Is there a gap in a weighted Motzkin chain?

Each site of an infinite chain has the states |0⟩, |u⟩, |d⟩, and H = Σhᵢ, where hᵢ acts on 2 consecutive sites as P₁ + P₂ + P₃ + P₄, with orthogonal projectors on
P₁: |0u⟩ − 3|u0⟩
P₂: |d0⟩ − 3|0d⟩
P₃: 2|00⟩ − 3|ud⟩
P₄: |du⟩
Bound Δ, the infimum of the positive spectrum over all finite defects and domain walls between zero-energy states.

All bounds are rounded outwards (lower ones down, upper ones up). The percentage width comes from the printed bounds.

The moves conserve the count N(u) − N(d). Up to period 3, the repeating patterns on which no term acts are u and d.

Upper bounds. H maps a finite defect in such patterns only to other shapes and positions of it, and any positive level among these is at least Δ (z is the Bloch phase per step, tried at ±1). A search of hundreds of defects for low levels gave these examples:
- …ddd uuu… cannot move. On it H = 1.
- …uuu 0 uuu… only hops, in steps of 1. On it 10H = 10 − 3z − 3z⁻¹. At z = 1 this is 2/5.
- …ddd 0 uuu… reaches more than 1000 shapes. Keeping 3, 10, 40, 200, 1000 of them, always adding the narrowest neighbour (widths up to 2, 6, 21, 101, 501), and minimizing ⟨H²⟩/⟨H⟩, which ignores zero modes, gives Δ ≤ 0.146, 0.10264, 0.10264, 0.10264, 0.10264.

On 3 sites, h₁+h₂ splits the strings on which it acts into connected classes:
000 0ud u0d ud0: [[80,−60,0,−60], [−60,103,−39,0], [0,−39,234,−39], [−60,0,−39,103]]/130, eigenvalues 0, 103/130, 157/130, 2
00u 0u0 u00 uud udu (and 1 more with this spectrum): [[53,−39,0,0,−60], [−39,130,−39,0,0], [0,−39,157,−60,0], [0,0,−60,90,0], [−60,0,0,0,220]]/130, characteristic polynomial (x − 1)(16900x⁴ − 67600x³ + 82979x² − 30758x + 2916), eigenvalues 0.145, 0.401, 1, 1.60, …
0uu u0u uu0 (and 1 more with this spectrum): [[1,−3,0], [−3,10,−3], [0,−3,9]]/10, eigenvalues 0, 7/10, 13/10
0du d0u du0: [[19,−3,0], [−3,2,−3], [0,−3,19]]/10, eigenvalues 1/10, 19/10, 2
duu (and 1 more with this spectrum): 1

Lower bounds. Let εₘ be the least nonzero level of m consecutive terms with open ends. Terms more than 1 apart commute, so their products are ≥ 0, and ‖h‖ ≤ 1. Squaring the block and adding its translates, as Knabe did, then gives Δ ≥ (mεₘ − 1)/(m − 1), which no length below makes positive. More flexibly, a semidefinite program makes Σᵢⱼhᵢhⱼ/(m − |i − j|) − γΣhᵢ/m + Y⊗1 − 1⊗Y ≥ 0 on the block, where Y acts on the excited states of m − 1 terms, within each class of strings that they connect. Over all translates Y cancels and only distant products are missing, so H² ≥ γH and Δ ≥ γ.
m | largest matrix | εₘ ≥ | in the class of | unknowns in Y | γ | seconds
2 | 5 | 1/10 | 0du | 4 | fails (≈ −0.70) | 0.03
3 | 12 | 0.0425 | 0000 | 50 | fails (≈ −0.10) | 0.04
4 | 30 | 0.0761 | 00000 | 371 | 0.0951 | 0.2
5 | 76 | 0.1013 | 0duuuu | 2625 | 0.10217 | 4
6 | 196 | 0.1013 | 0duuuuu | – | not run | 0.2

What mattered at m = 4. Each version of that inequality is limited by a worst block state (uncertified), whose products at distance 0, 1, … add up to about the best γ, in units of its energy.
version | % of its energy in the leading parts of h | products by distance | γ
Y = 0 | P₄: 52, P₁: 24, P₂: 24 | 1.000, −1.208, 0.017, 0.0003 | none
no products beyond distance 1 | P₄: 50.0, P₃: 45.2, P₁: 2.4, P₂: 2.4 | 1.000, −1.303 | none
full | P₄: 50.8, P₁: 24.6, P₂: 24.6 | 1.0000, −0.9231, 0.0181, 0.0002 | 0.0951

So 0.10217 ≤ Δ ≤ 0.10264, a width of 0.46% of the upper bound.